A donor with 41 nuclei, in a field

An electron spin 1/2 has H = 200 Sᶻ + Σ A S·I (model values, MHz) with 1 × ²⁰⁹Bi (I = 9/2, A = 20), 4 × ²⁹Si (I = 1/2, A = 12), 12 × ²⁹Si (I = 1/2, A = 10) and 24 × ²⁹Si (I = 1/2, A = 5). Bound the lowest energy E at M = Sᶻ + Σ Iᶻ = −17, 0 and 17.

Bounds are rounded outwards (lower ones down, upper ones up), and the pieces' minima and the coefficients in Hψ/ψ are rounded down. Gains and percentages come from the printed bounds.

A star of bonds has no sign problem, so by Perron–Frobenius each group's total spin K is maximal in the lowest state, K = (9/2, 2, 6, 12). Give each a piece A S·K + βSᶻ − μm, with m = Sᶻ + Kᶻ. These sum to H − μM if Σβ = 200 + 3μ, and then E ≥ μM + the sum of their minima. Their lower Breit–Rabi levels are −A/4 − μm − ½√(A²(K+½)² + 2Aβm + β²), or AK/2 ± β/2 − μm in the stretched states m = ±(K+½). With μ = 0, β = (93, 50, 44, 13) gives E ≥ −96.555 − 39.056 − 54.943 − 38.568 = −229.122 at every M.

Barta's bound is E ≥ min Hψ/ψ for any ψ > 0, with the off-diagonal elements made negative. View a group as 2K qubits with n up, and take ψ = Π zⁿ. To the diagonal energy, flip-flops add −Σ|A|z(2K − n)/2 with the electron up, and −Σ|A|n/(2z) with it down.

M = −17. The basis state Sᶻ = −1/2, Kᶻ = (7/2, −2, −6, −12) gives E ≤ −(200 + 20×7/2 − 12×2 − 10×6 − 5×12)/2 = −63. With μ = −5 the minima are:
  A = 20, β = 49, at m = −1: −5 − 5 − ½√(100² − 1960 + 49²) ≥ −61.091
  A = 12, β = 24, at m = −3/2: −3 − 7.5 − ½√(30² − 864 + 24²) ≥ −22.870
  A = 10, β = 52, at m = −9/2: −2.5 − 22.5 − ½√(65² − 4680 + 52²) ≥ −48.712
  A = 5, β = 60, at m = −21/2: −1.25 − 52.5 − ½√(62.5² − 6300 + 60²) ≥ −71.116
So E ≥ −61.091 − 22.870 − 48.712 − 71.116 + 85 = −118.789. With z = (1.1, 0.46, 0.35, 0.15), Hψ/ψ is at least:
  electron up, Σn = 7: −157.04 + 21n₁ + 8.76n₂ + 6.75n₃ + 2.875n₄, least at (0, 0, 0, 7): −136.915
  electron down, Σn = 8: 17 − 19.091n₁ − 19.044n₂ − 19.286n₃ − 19.167n₄, least at (0, 0, 8, 0): −137.288
So E ≥ −137.288 by Barta. Diagonalizing 255 states certifies [−103.618, −103.617], with ⟨Kᶻ⟩ ≈ (−0.84, −1.09, −3.96, −10.93).

M = 0. The basis state Sᶻ = −1/2, Kᶻ = (9/2, 2, 6, −12) gives E ≤ −(200 + 20×9/2 + 12×2 + 10×6 − 5×12)/2 = −157. With μ = −2.8 the minima are:
  A = 20, β = 34, at m = 3: −5 + 8.4 − ½√(100² + 4080 + 34²) ≥ −58.318
  A = 12, β = 19.6, at m = 3/2: −3 + 4.2 − ½√(30² + 705.6 + 19.6²) ≥ −21.104
  A = 10, β = 50, at m = 3/2: −2.5 + 4.2 − ½√(65² + 1500 + 50²) ≥ −43.646
  A = 5, β = 88, at m = −13/2: −1.25 − 18.2 − ½√(62.5² − 5720 + 88²) ≥ −57.955
So E ≥ −58.318 − 21.104 − 43.646 − 57.955 = −181.023. With z = (1.7, 1.7, 1.7, 1), Hψ/ψ is at least:
  electron up, Σn = 24: −372.8 + 27n₁ + 16.2n₂ + 13.5n₃ + 5n₄, least at (0, 0, 0, 24): −252.8
  electron down, Σn = 25: 17 − 15.883n₁ − 9.53n₂ − 7.942n₃ − 5n₄, least at (9, 4, 12, 0): −259.371
So E ≥ −259.371 by Barta. Diagonalizing 1298 states certifies [−169.331, −169.330], with ⟨Kᶻ⟩ ≈ (3.01, 1.01, 2.32, −5.95).

M = 17. The basis state Sᶻ = −1/2, Kᶻ = (9/2, 2, 6, 5) gives E ≤ −(200 + 20×9/2 + 12×2 + 10×6 + 5×5)/2 = −199.5. With μ = −1.8 the minima are:
  A = 20, β = 39, at m = 4: −5 + 7.2 − ½√(100² + 6240 + 39²) ≥ −64.436
  A = 12, β = 30, at m = 3/2: −3 + 2.7 − ½√(30² + 1080 + 30²) ≥ −27.133
  A = 10, β = 34, at m = 11/2: −2.5 + 9.9 − ½√(65² + 3740 + 34²) ≥ −40.352
  A = 5, β = 91.6, at m = 9/2: −1.25 + 8.1 − ½√(62.5² + 4122 + 91.6²) ≥ −57.218
So E ≥ −64.436 − 27.133 − 40.352 − 57.218 − 30.6 = −219.739. With z = (4.6, 8.3, 10, 21), Hψ/ψ is at least:
  electron up, Σn = 41: −2490.2 + 56n₁ + 55.8n₂ + 55n₃ + 55n₄, least at (1, 4, 12, 24): −231
  electron down, Σn = 42: 17 − 12.174n₁ − 6.723n₂ − 5.5n₃ − 2.62n₄, least at (9, 4, 12, 17): −229.998
So E ≥ −231 by Barta. Diagonalizing 255 states certifies [−207.803, −207.802], with ⟨Kᶻ⟩ ≈ (4.19, 1.81, 5.32, 6.16).

Each bound's distance from the upper end of E's enclosure, relative to that end's gain below the basis state. The last two bounds optimize a log ψ that is quadratic in the n's:
M | gain | pieces | Barta | quadratic, lower | quadratic, upper
−17 | 40.617 | 37% | 83% | −103.91 (0.72%) | −103.617 (<0.01%)
0 | 12.33 | 95% | 730% | −172.92 (29%) | −169.298 (0.26%)
17 | 8.302 | 144% | 279% | −211.06 (39%) | −207.750 (0.63%)